Lower bounds from smaller clusters, for charges (−1, +2, −1, −1, +2) of masses (10, 5, 2, 2, 1)

Five point charges move in continuous three-dimensional space, with H = Σ pᵢ²/2mᵢ + Σᵢ<ⱼ qᵢqⱼ/rᵢⱼ and ħ = 1. Particles 1 to 5 have charges −1, +2, −1, −1, +2 and masses 10, 5, 2, 2, 1. E is the bottom of the spectrum, at zero total momentum, with identical particles symmetric in space. Labels such as 12 name groups of particles. Bound E by splitting H.

Bounds are rounded outwards (lower ones down, upper ones up). Gaps, and percentages of them, come from the printed numbers.

If H is split into pieces, E is at least the sum of their ground energies. An attraction −g/r with kinetic energy νk²/2, where the momentum k is conjugate to the separation, has the ground energy −g²/(2ν). An isolated pair has ν = 1/mᵢ + 1/mⱼ:
attracting pairs | g | ν | energy alone
12 | 2 | 0.3 | −20/3
15 | 2 | 1.1 | −20/11
23, 24 | 2 | 0.7 | −20/7
35, 45 | 2 | 1.5 | −4/3

Drop the repulsions (13, 14, 25, 34) and divide each particle's kinetic energy equally among its attractions. Rounded down, the pairs get ν₁₂ = 0.1166; ν₁₅ = 0.3833; ν₂₃ = ν₂₄ = 0.3166; ν₃₅ = ν₄₅ = 7/12, so E ≥ −½[4/0.1166 + 4/0.3833 + 2 × 4/0.3166 + 2 × 4/(7/12)] ≥ −41.862. Better, particle 1 gives all to 12; 2 gives all to 12; 3 gives 0.8 to 23 and 0.2 to 35; 4 gives 0.8 to 24 and 0.2 to 45; 5 gives 0.4 to 15, 0.3 to 35 and 0.3 to 45. Then ν₁₂ = 0.3; ν₁₅ = ν₂₃ = ν₂₄ = ν₃₅ = ν₄₅ = 0.4, and E ≥ −½[4/0.3 + 5 × 4/0.4] ≥ −31.667.

At zero total momentum p₁ can be eliminated, and any combination Σcₙpₙ with cⱼ − cᵢ = 1 (and c₁ = 0) is conjugate to the separation of i and j. A semidefinite program picks
k₁₂ = p₂ + 0.53p₃ + 0.53p₄ + 0.36p₅, ν₁₂ = 0.274
k₁₅ = 0.08p₂ + 0.21p₃ + 0.21p₄ + p₅, ν₁₅ = 0.578
k₂₃ = −0.14p₂ + 0.86p₃ + 0.03p₄ + 0.16p₅, ν₂₃ = 0.506
k₂₄ = −0.14p₂ + 0.03p₃ + 0.86p₄ + 0.16p₅, ν₂₄ = 0.506
k₃₅ = −0.03p₂ − 0.42p₃ + 0.05p₄ + 0.58p₅, ν₃₅ = 0.675
k₄₅ = −0.03p₂ + 0.05p₃ − 0.42p₄ + 0.58p₅, ν₄₅ = 0.675
To three decimals, Σνk² is 0.299p₂² + 0.598p₃² + 0.598p₄² + 1.094p₅² + 0.199p₂·p₃ + 0.199p₂·p₄ + 0.197p₂·p₅ + 0.2p₃·p₄ + 0.202p₃·p₅ + 0.202p₄·p₅, and twice the kinetic energy is 0.3p₂² + 0.6p₃² + 0.6p₄² + 1.1p₅² + 0.2p₂·p₃ + 0.2p₂·p₄ + 0.2p₂·p₅ + 0.2p₃·p₄ + 0.2p₃·p₅ + 0.2p₄·p₅. Unrounded, the latter minus the former is positive semidefinite. So E ≥ −½[4/0.274 + 4/0.578 + 2 × 4/0.506 + 2 × 4/0.675] ≥ −24.591.

A triple can also keep part of a repulsion. Each takes a positive part of the kinetic form, which fixes its three ν (rounded here, with their shares of the isolated values; the rest of each is spent in triples that lack that pair). Its energy is at least inf (hφ)/φ for its Hamiltonian h and any φ > 0 (Barta). Here log φ is a polynomial of 255 terms in compactified distances, and Bernstein expansions verify the infimum. With optimized shares:
125: potential −0.8/r₁₂ − 2/r₁₅ + 1.56/r₂₅, with ν₁₂ = 0.1171 (39%), ν₁₅ = 0.6760 (61%), ν₂₅ = 0.4727 (39%). Its pair 15 alone would have −2.959, and the triple is above −2.9827.
123 (and likewise 124): potential −0.6/r₁₂ − 1.06/r₂₃ + 1/r₁₃, with ν₁₂ = 0.09075 (30%), ν₂₃ = 0.27599 (39%), ν₁₃ = 0.08219 (14%). Its pair 23 alone would have −2.036, and the triple is above −2.0501.
234: potential −0.04/r₂₃ − 0.04/r₂₄ + 0.04/r₃₄, with ν₂₃ = 0.01364 (1.9%), ν₂₄ = 0.01364 (1.9%), ν₃₄ = 0.00481 (0.48%). Its pair 23 alone would have −0.0587, and the triple is above −0.0636.
235 (and likewise 245): potential −0.9/r₂₃ − 1.16/r₃₅ + 1.22/r₂₅, with ν₂₃ = 0.3585 (51%), ν₃₅ = 0.5786 (39%), ν₂₅ = 0.0405 (3.4%). Its pair 35 alone would have −1.163, and the triple is above −1.1705.
345: potential −0.84/r₃₅ − 0.84/r₄₅ + 0.96/r₃₄, with ν₃₅ = 0.4738 (32%), ν₄₅ = 0.4738 (32%), ν₃₄ = 0.0087 (0.87%). Its pair 35 alone would have −0.7446, and the triple is above −0.7806.
No attraction goes to 135 or 145. So E ≥ −2.9827 − 2 × 2.0501 − 0.0636 − 2 × 1.1705 − 0.7806 ≥ −10.269.

From above, 300 correlated Gaussians give E ≤ −9.025, in ball arithmetic. Relative to that energy:
pieces | E ≥ | gap | seconds
pairs, equal shares | −41.862 | 364% | –
pairs, tuned shares | −31.667 | 251% | –
pairs, mixed momenta | −24.591 | 172% | 0.03
triples | −10.269 | 14% | 100
Thus −10.269 ≤ E ≤ −9.025, from the row for triples. Triples close 92% of the gap that pairs leave.

The rest is uncertified. The triples' own trial energies add up to −10.196, so up to about 5.9% of their gap comes from bounding them, and the rest from the splitting. With the repulsions dropped, the best triples would give about −23.8. In the Gaussian state the repulsion is 2.46 (13, 14), 2.76 (25) and 0.779 (34), or 39% of the pairs' gap of 15.566. Each triple's mean in that state exceeds its bound. The last column is the loss, relative to |E|, of the best splitting without that triple and its copies.
triple | mean | excess, over all copies | loss without it
125 | −2.6833 | 0.2994 | 22%
123 (×2) | −1.9251 | 0.2500 | 26%
234 | −0.0460 | 0.0176 | under 0.5%
235 (×2) | −0.9537 | 0.4336 | 31%
345 | −0.5385 | 0.2421 | 7.2%

The relaxations' optimal ⟨1/r⟩, beside the Gaussian state's:
pairs | coupling | pairs' optimum | triples' optimum | Gaussians
12 | −2 | 7.30 | 5.0 | 6.56
13, 14 | +1 | dropped | 0.91 | 1.23
15 | −2 | 3.46 | 1.5 | 0.706
23, 24 | −2 | 3.95 | 1.9 | 1.31
25 | +4 | dropped | 0.70 | 0.691
34 | +1 | dropped | 0.64 | 0.779
35, 45 | −2 | 2.96 | 1.3 | 1.07